A sum of squares for the ionic Hubbard model on a triangle with a tail

The operator cᵢσ removes an electron of spin σ, with nᵢσ = c†ᵢσcᵢσ and nᵢ = nᵢ↑ + nᵢ↓. Summing over both spins, over all sites and over the bonds 1–2, 1–3, 2–3, 3–4, H = −Σ t(c†ᵢσcⱼσ + h.c.) + Σ U nᵢ↑nᵢ↓ + Σ ε nᵢ. There are N particles. Enclose the lowest eigenvalue E₀ for
  t = 1 on 1–2, 3–4 and 3 elsewhere; U = 3; ε = 1 on site 4 and 0 elsewhere; N = 5

Bounds are rounded outwards (lower ones down, upper ones up). Unless stated otherwise, percentages come from the rounded numbers as printed.

The aim is to write the energy as a constant plus squares A†A, whose means cannot be negative. H is unchanged by complex conjugation, ↑ ↔ ↓ and the site permutation (1 2). Average the ground state over the group that these generate, and write ≃ between operators that then have equal means. Then H ≃ 2n₄↑ − 4c†₁↑c₂↑ − 24c†₁↑c₃↑ − 4c†₃↑c₄↑ + 6n₁↑n₁↓ + 3n₃↑n₃↓ + 3n₄↑n₄↓. Take
  A₁ = 2c₁↑ + 4c₂↑ − 5c₃↑ + 3c₄↑ + 3n₁↓c₁↑ − 2n₃↓c₃↑
    A₁†A₁ = 4n₁↑ + 16n₂↑ + 25n₃↑ + 9n₄↑ + 21n₁↑n₁↓ + 24n₃↑n₃↓ + (8c†₁↑c₂↑ − 10c†₁↑c₃↑ + 6c†₁↑c₄↑ − 20c†₂↑c₃↑ + 12c†₂↑c₄↑ − 15c†₃↑c₄↑ + 12n₁↓c†₁↑c₂↑ − 15n₁↓c†₁↑c₃↑ + 9n₁↓c†₁↑c₄↑ − 4n₃↓c†₁↑c₃↑ − 8n₃↓c†₂↑c₃↑ − 6n₃↓c†₃↑c₄↑ − 6n₁↓n₃↓c†₁↑c₃↑ + h.c.) ≃ 20n₁↑ + 25n₃↑ + 9n₄↑ + 16c†₁↑c₂↑ − 60c†₁↑c₃↑ + 36c†₁↑c₄↑ − 30c†₃↑c₄↑ + 21n₁↑n₁↓ + 24n₃↑n₃↓ + 24n₁↑c†₁↓c₂↓ − 30n₁↑c†₁↓c₃↓ + 18n₁↑c†₁↓c₄↓ − 24n₃↑c†₁↓c₃↓ − 12n₃↑c†₃↓c₄↓ − 12n₁↑n₃↑c†₁↓c₃↓
  A₂ = 9c†₁↑ + 12c†₃↑ + 4c†₄↑ + 4n₂↓c†₂↑ − 3n₃↓c†₃↑
    A₂†A₂ = 241 − 81n₁↑ + 16n₂↓ − 144n₃↑ − 63n₃↓ − 16n₄↑ − 16n₂↑n₂↓ + 63n₃↑n₃↓ − (108c†₁↑c₃↑ + 36c†₁↑c₄↑ + 48c†₃↑c₄↑ + 36n₂↓c†₁↑c₂↑ + 48n₂↓c†₂↑c₃↑ + 16n₂↓c†₂↑c₄↑ − 27n₃↓c†₁↑c₃↑ − 12n₃↓c†₃↑c₄↑ − 12n₂↓n₃↓c†₂↑c₃↑ + h.c.) ≃ 241 − 65n₁↑ − 207n₃↑ − 16n₄↑ − 216c†₁↑c₃↑ − 72c†₁↑c₄↑ − 96c†₃↑c₄↑ − 16n₁↑n₁↓ + 63n₃↑n₃↓ − 72n₁↑c†₁↓c₂↓ − 96n₁↑c†₁↓c₃↓ − 32n₁↑c†₁↓c₄↓ + 54n₃↑c†₁↓c₃↓ + 24n₃↑c†₃↓c₄↓ + 24n₁↑n₃↑c†₁↓c₃↓
  A₃ = 6c†₁↑ + 8c†₂↑ + 9c†₃↑ − n₂↓c†₂↑
    A₃†A₃ = 181 − 36n₁↑ − 64n₂↑ − 15n₂↓ − 81n₃↑ + 15n₂↑n₂↓ − (48c†₁↑c₂↑ + 54c†₁↑c₃↑ + 72c†₂↑c₃↑ − 6n₂↓c†₁↑c₂↑ − 9n₂↓c†₂↑c₃↑ + h.c.) ≃ 181 − 115n₁↑ − 81n₃↑ − 96c†₁↑c₂↑ − 252c†₁↑c₃↑ + 15n₁↑n₁↓ + 12n₁↑c†₁↓c₂↓ + 18n₁↑c†₁↓c₃↓
  A₄ = c†₄↑c†₄↓ (a Q condition, as squares of pairs c†c† are called)
    A₄†A₄ = 1 − n₄↑ − n₄↓ + n₄↑n₄↓ ≃ 1 − 2n₄↑ + n₄↑n₄↓
  A₅ = 3c†₁↑c†₁↓ − c†₁↓c†₃↑ (a Q condition)
    A₅†A₅ = 10 − 9n₁↑ − 10n₁↓ − n₃↑ + 9n₁↑n₁↓ + n₁↓n₃↑ − (3c†₁↑c₃↑ − 3n₁↓c†₁↑c₃↑ + h.c.) ≃ 10 − 19n₁↑ − n₃↑ − 6c†₁↑c₃↑ + 9n₁↑n₁↓ + n₁↑n₃↓ + 6n₁↑c†₁↓c₃↓
  A₆ = c†₂↑c₃↓ (a G condition, as squares of one-body operators are called)
    A₆†A₆ = n₃↓ − n₂↑n₃↓ ≃ n₃↑ − n₁↑n₃↓
  (Σn − 5) ≃ −5 + 4n₁↑ + 2n₃↑ + 2n₄↑, whose mean is 0
Let W = 2A₁†A₁ + A₂†A₂ + 2A₃†A₃ + 120A₄†A₄ + 20A₅†A₅ + 21A₆†A₆ + 159(Σn − 5), and compare it with the energy term by term:
operator | coefficient in W | in 40H
c†₁↑c₂↑ | 2·16 + 2·(−96) = −160 | −160
c†₁↑c₃↑ | 2·(−60) − 216 + 2·(−252) + 20·(−6) = −960 | −960
c†₃↑c₄↑ | 2·(−30) − 96 = −156 | −160
n₁↑n₁↓ | 2·21 − 16 + 2·15 + 20·9 = 236 | 240
n₃↑n₃↓ | 2·24 + 63 = 111 | 120
n₄↑n₄↓ | 120 | 120
n₄↑ | 2·9 − 16 + 120·(−2) + 159·2 = 80 | 80
n₁↑ | 2·20 − 65 + 2·(−115) + 20·(−19) + 159·4 = 1 | 0
c†₁↑c₄↑ | 2·36 − 72 = 0 | 0
n₃↑c†₁↓c₃↓ | 2·(−24) + 54 = 6 | 0
n₁↑c†₁↓c₂↓ | 2·24 − 72 + 2·12 = 0 | 0
n₃↑ | 2·25 − 207 + 2·(−81) + 20·(−1) + 21 + 159·2 = 0 | 0
n₁↑c†₁↓c₃↓ | 2·(−30) − 96 + 2·18 + 20·6 = 0 | 0
n₁↑c†₁↓c₄↓ | 2·18 − 32 = 4 | 0
n₃↑c†₃↓c₄↓ | 2·(−12) + 24 = 0 | 0
n₁↑n₃↑c†₁↓c₃↓ | 2·(−12) + 24 = 0 | 0
n₁↑n₃↓ | 20 + 21·(−1) = −1 | 0
1 | 241 + 2·181 + 120 + 20·10 + 159·(−5) = 128 | 0
So 40H ≃ W − 128 − n₁↑ − 4c†₃↑c₄↑ + 4n₁↑n₁↓ + n₁↑n₃↓ + 9n₃↑n₃↓ − 4n₁↑c†₁↓c₄↓ − 6n₃↑c†₁↓c₃↓. As ⟨W⟩ ≥ 0 and products of n's have means in [0, 1] and the other terms in [−½, ½], E₀ ≥ (−128 − 1 − 2 − 2 − 3)/40 = −17/5 = −3.4.

For an upper bound, take the state (unnormalized; a ket lists its sites' occupations 0, ↑, ↓ or 2, and its own creation operators stand in the order of those sites, ↑ before ↓):
  |22↑0⟩ + 5|220↑⟩ − |2↑20⟩ + 4|2↑↓↑⟩ − 4|2↓↑↑⟩ + 2|202↑⟩ − |↑220⟩ + 4|↑2↓↑⟩ − 3|↑↓2↑⟩ − 4|↓2↑↑⟩ + 3|↓↑2↑⟩ + 2|022↑⟩ on sites 1, 2, 3 and 4, with ⟨c†₁↑c₂↑⟩ = −14/59, ⟨c†₁↓c₂↓⟩ = −29/118, ⟨c†₁↑c₃↑⟩ = ⟨c†₂↑c₃↑⟩ = 20/59, ⟨c†₁↓c₃↓⟩ = ⟨c†₂↓c₃↓⟩ = 41/118, ⟨c†₃↑c₄↑⟩ = 13/118, ⟨c†₃↓c₄↓⟩ = ⟨n₄↑n₄↓⟩ = ⟨n₄↓⟩ = 0, ⟨n₁↑n₁↓⟩ = ⟨n₂↑n₂↓⟩ = 63/118, ⟨n₃↑n₃↓⟩ = 14/59, ⟨n₄↑⟩ = 115/118
This gives −2·(−14/59) − 2·(−29/118) − 12·(20/59) − 12·(41/118) − 2·(13/118) = −442/59 from the hopping, 6·(63/118) + 3·(14/59) = 231/59 from the interaction and 115/118 from the site terms. So ⟨H⟩ = −307/118 ≤ −2.6016.

Hence −3.4 ≤ E₀ ≤ −2.6016, a gap of 11% of the energy that the trial state gains by hopping (7.492). Numerically (uncertified) E₀ ≈ −2.6993, so the lower bound has 88% of the slack. Of the unrounded lower bound's slack in the ground state, in shares rounded to add up, the squares in turn hold 19%, 14%, 10%, 9%, 2%, 9%, and the leftover terms 37%.